Ground-state bootstrap of two planar rotors with gear-like coupling

The angles φⱼ have period 2π, and nⱼ = −i ∂/∂φⱼ has no cut-off. H = n₁² + n₂² + V, with
  V = −cos 2φ₁ − 2 cos 3φ₁ − 0.5 cos(2φ₁ + φ₂) − 2 cos 3φ₂.
Bound the ground energy E₀ on both sides.

Bounds are rounded outwards (lower ones down, upper ones up). Gaps and growth factors come from the printed numbers.

The ground state is invariant under (φ₁, φ₂) → (−φ₁, −φ₂). For an angle θ, write i[H, θ] = 2κm with [θ, m] = i, and V′ = i[m, V]. The stationarity of m sin tθ is the recursion 2κt⟨m cos tθ m⟩ = ⟨V′ sin tθ⟩ − ½κt³⟨cos tθ⟩. For instance, at t = 1:
  θ = 3φ₁: κ = 9, m = (1/3)n₁, V′ = (2 sin 2φ₁ + 6 sin 3φ₁ + sin(2φ₁ + φ₂))/3
    ⟨m cos θ m⟩ = (6 + 2⟨cos φ₁⟩ + ⟨cos(φ₁ − φ₂)⟩ − 27⟨cos 3φ₁⟩ − 2⟨cos 5φ₁⟩ − 6⟨cos 6φ₁⟩ − ⟨cos(5φ₁ + φ₂)⟩)/108
  θ = 2φ₁ + φ₂: κ = 5, m = 0.4n₁ + 0.2n₂, V′ = 0.8 sin 2φ₁ + 2.4 sin 3φ₁ + 0.5 sin(2φ₁ + φ₂) + 1.2 sin 3φ₂
    ⟨m cos θ m⟩ = 0.025 + 0.04⟨cos φ₂⟩ + 0.12⟨cos(φ₁ − φ₂)⟩ − 0.25⟨cos(2φ₁ + φ₂)⟩ + 0.06⟨cos(2φ₁ − 2φ₂)⟩ − 0.04⟨cos(4φ₁ + φ₂)⟩ − 0.12⟨cos(5φ₁ + φ₂)⟩ − 0.025⟨cos(4φ₁ + 2φ₂)⟩ − 0.06⟨cos(2φ₁ + 4φ₂)⟩
  θ = 2φ₁: κ = 4, m = 0.5n₁, V′ = sin 2φ₁ + 3 sin 3φ₁ + 0.5 sin(2φ₁ + φ₂)
    ⟨m cos θ m⟩ = (2 + 6⟨cos φ₁⟩ + ⟨cos φ₂⟩ − 8⟨cos 2φ₁⟩ − 2⟨cos 4φ₁⟩ − 6⟨cos 5φ₁⟩ − ⟨cos(4φ₁ + φ₂)⟩)/32

For a real periodic F, H is the local energy ε = (H exp F)/exp F plus a positive form in the operators ∂ⱼ − ∂ⱼF. Take
  F = 0.23 cos 2φ₁ + 0.15 cos 3φ₁ + 0.05 cos(2φ₁ + φ₂) + 0.21 cos 3φ₂
  ∂₁F = −0.46 sin 2φ₁ − 0.45 sin 3φ₁ − 0.1 sin(2φ₁ + φ₂)
  ∂₂F = −0.05 sin(2φ₁ + φ₂) − 0.63 sin 3φ₂
  ε = −0.41175 − 0.207 cos φ₁ − 0.046 cos φ₂ − 0.08 cos 2φ₁ − 0.045 cos(φ₁ − φ₂) − 0.65 cos 3φ₁ − 0.25 cos(2φ₁ + φ₂) − 0.11 cos 3φ₂ + 0.1058 cos 4φ₁ − 0.0315 cos(2φ₁ − 2φ₂) + 0.207 cos 5φ₁ + 0.046 cos(4φ₁ + φ₂) + 0.10125 cos 6φ₁ + 0.045 cos(5φ₁ + φ₂) + 0.00625 cos(4φ₁ + 2φ₂) + 0.0315 cos(2φ₁ + 4φ₂) + 0.19845 cos 6φ₂
A sum of squares proves ε ≥ −1.56, so E₀ ≥ −1.56. With more harmonics,
  F = 0.08 cos φ₁ + 0.28 cos 2φ₁ + 0.19 cos 3φ₁ + 0.06 cos(2φ₁ + φ₂) + 0.2 cos 3φ₂ − 0.02 cos 5φ₁
  ε = −0.51645 − 0.284 cos φ₁ − 0.0672 cos φ₂ + 0.1346 cos 2φ₁ − 0.0096 cos(φ₁ + φ₂) − 0.0684 cos(φ₁ − φ₂) − 0.1892 cos 3φ₁ − 0.2 cos(2φ₁ + φ₂) − 0.2 cos 3φ₂ + 0.2104 cos 4φ₁ + 0.0096 cos(3φ₁ + φ₂) + 0.012 cos(3φ₁ − φ₂) − 0.036 cos(2φ₁ − 2φ₂) − 0.1808 cos 5φ₁ + 0.0672 cos(4φ₁ + φ₂) + 0.15445 cos 6φ₁ + 0.0684 cos(5φ₁ + φ₂) + 0.009 cos(4φ₁ + 2φ₂) + 0.036 cos(2φ₁ + 4φ₂) + 0.18 cos 6φ₂ − 0.056 cos 7φ₁ − 0.057 cos 8φ₁ − 0.012 cos(7φ₁ + φ₂) + 0.005 cos 10φ₁
Now ε ≥ −1.29, so E₀ ≥ −1.29.

At level L, an operator O combines products of up to L of V's exponentials, and of up to L − 1 with one nⱼ. Every state has ⟨O†O⟩ ≥ 0, and the ground state is stationary and has ⟨O†[H, O]⟩ ≥ 0 too. The least and greatest ⟨H⟩ that they allow bound E₀, by exactly checked semidefinite duals. The gap is from the lower bound to the best trial energy, relative to the energy gained from V, −E₀ ≈ 0.693.

L | operators | lower, from ⟨O†O⟩ alone | lower | upper | gap | seconds
1 | 11 | −1.589 | −1.114 | none | 0.61 | 0.08
2 | 59 | −0.729 | −0.7023 | 1.963 | 0.013 | 4

Trial states give E₀ ≤ −0.673 (a product state) and E₀ ≤ −0.6933 (all |nⱼ| ≤ 15). With constraints left out at level 2:

restriction | lower | distance from the best trial energy grows by
only multiples of one term's angle | −0.816 | ×14
no product of two exponentials | −0.858 | ×18
no new operator uses 3φ₁ | −0.833 | ×16
no new operator uses 2φ₁ | −0.815 | ×14
no new operator uses 3φ₂ | −0.753 | ×6.6

The constraints bound other means too. The last two columns are uncertified.

mean of | certified at level 2, with ⟨H⟩ ≤ the trial energy | an optimum of ⟨O†O⟩ ≥ 0 at level 1 | product state
cos(2φ₁ + φ₂) | [0.14, 0.30] | 0.56 | 0.13
cos 3φ₁ | [0.282, 0.334] | 0.47 | 0.31
cos 3φ₂ | [0.204, 0.248] | 0.36 | 0.22
cos 2φ₁ | [0.38, 0.51] | 0.62 | 0.46
n₁² | [0.54, 0.78] | 0.62 | 0.66
n₁n₂ | [0.003, 0.030] | 0.022 | 0 within 10⁻⁴
n₂² | [0.21, 0.35] | 0.34 | 0.25

Second-order perturbation theory gives −0.5944, which is provably too high.